Bose–Hubbard model on the honeycomb bilayer at filling 1/4

Each site of the infinite honeycomb bilayer (one layer directly above the other) holds any number of bosons, n = b†b. A site has 3 in-plane bonds and 1 interlayer bond.
H = −Σ_in-plane K_ij − ½ Σ_interlayer K_ij + Σ u_i, with K_ij = b_i†b_j + h.c. and u = 5n(n − 1).
Bound e, the lowest energy per site at mean density ⟨n⟩ = 1/4.

Bounds and percentage ranges are rounded outwards (lower ends down, upper ends up). Gaps and other percentages come from the printed numbers.

Anderson's bound writes H as a sum of overlapping cluster Hamiltonians h, each at least its lowest level. A chemical potential handles the density: replacing u by v = u + 3.5n shifts e by 0.875. Each h conserves N = Σ n, so small N can be diagonalized (levels at or near the minimum are rounded down, to certified floors). For the tail of large N, h is bounded by a sum of one-site floors, since ±K_ij ≤ n_i + n_j.
An in-plane bond has h = −K₁₂ + (2/7)(v₁ + v₂). On |1, 1⟩, |2, 0⟩ (symmetrized) it is [2, −2; −2, 34/7]. For N = 0…2 the lowest levels are 0, −0.0001, 0.971. For whole n the floor is (10/7)n² − (10/7)n ≥ 0 on each end, so h ≥ 0 for all N.
An interlayer bond has 1/2 times the h of an in-plane bond.
So e ≥ −0.875 + 3/2 × (−0.0001) + 1/2 × (−0.0001) ≥ −0.876.

For the star of bonds around a site, let h be 0.49u + 1.46n at the centre, plus the mean of 0.4u + 1.02n − 1.5K over its 3 in-plane neighbours, plus 0.11u + 0.12n − 0.25K for its interlayer neighbour. For N = 0…5 the lowest levels are 0, −0.1824, −0.1819, −0.037, 0.294, 0.98. For whole n the floor is 2.45n² − 2.74n ≥ n − 1.29 on the centre, (2/3)n² − (62/75)n ≥ n − 1.16 on each of 3 tips and 0.55n² − 0.68n ≥ n − 1.16 on one tip, so h ≥ N − 5.93, which is at least 0.07 from N = 6 on. The stars add up to H with u replaced by u + 2.6n, so e ≥ −0.65 − 0.1824 ≥ −0.833.

Trial states bound e from above. The best Gutzwiller product of one-site states that was found has probabilities P(0), P(1), … ≈ 0.756, 0.239, 0.005, <0.001, … with |⟨b⟩| = 0.48. From its unrounded amplitudes, on-site energy 0.0564 and hopping −0.7963 give e ≤ −0.739. Products of clusters of 2 sites, holding 1/3 of the in-plane bonds, give −0.745. Those of 4 sites, holding 1/2 of the in-plane bonds, give −0.748.

In the table, a cluster's bonds first have equal weights within a class, each with its share of its ends. Then each u, n and bond gets its own weight. The chemical potential is optimized for every entry. Sectors up to the listed N are certified one by one, on symmetric states, which hold the lowest level by Perron–Frobenius. A double star is a bond and every bond that touches it. 'With all neighbours' adds every adjacent site, and all bonds among them. An asterisk means that the tail's floor is reached, so a higher N could do better. Gaps from the reweighted bounds to −0.748 are relative to T = 0.798, the size of the hopping energy in the cluster product.
clusters | sites | N ≤ | states in the largest sector | e ≥ (equal) | e ≥ (reweighted) | gap | seconds
bonds | 2, 2 | 24 | 13 | −0.876 | −0.876 | 16% | 0.2
4-rings | 4 | 5 | 14 | −0.876 | −0.876 | 16% | 0.03
stars | 5 | 6 | 64 | −0.841 | −0.833 | 11% | 0.1
two 4-rings on one bond | 6 | 7 | 208 | −0.830 | −0.828 | 10% | 0.2
double stars | 8, 8 | 10 | 3806 | −0.822 | −0.810 | 7.8% | 2
bonds with all neighbours | 8, 8 | 10 | 3806 | −0.818 | −0.810 | 7.8% | 2
4-rings with all neighbours | 12 | 12 | 99834 | −0.804* | −0.797* | 6.1% | 24

For the 4-rings with all neighbours, leaving the weights of n, of u or of the bonds unoptimized gives −0.800, −0.802 or −0.801. With all weights free, also making equivalent sites agree on every P(n) up to n = 4 adds nothing visible. Thus −0.797 ≤ e ≤ −0.748, and the Gutzwiller bound is too high by 1.1% to 7.3% of T.

With the hopping scaled by s, using reweighted bonds with all neighbours:
s | e ≥ | Gutzwiller e ≤ | its largest |⟨b⟩|
1/4 | −0.196 | −0.170 | 0.45
1/2 | −0.397 | −0.352 | 0.46
3/4 | −0.602 | −0.543 | 0.47
5/4 | −1.020 | −0.940 | 0.48
3/2 | −1.231 | −1.145 | 0.48
2 | −1.657 | −1.560 | 0.49
As e is concave in s, the true hopping energy at s = 1 is at least (−1.657 + 0.748)/1 = −0.909 and at most (−0.748 + 0.196)/0.75 = −0.736.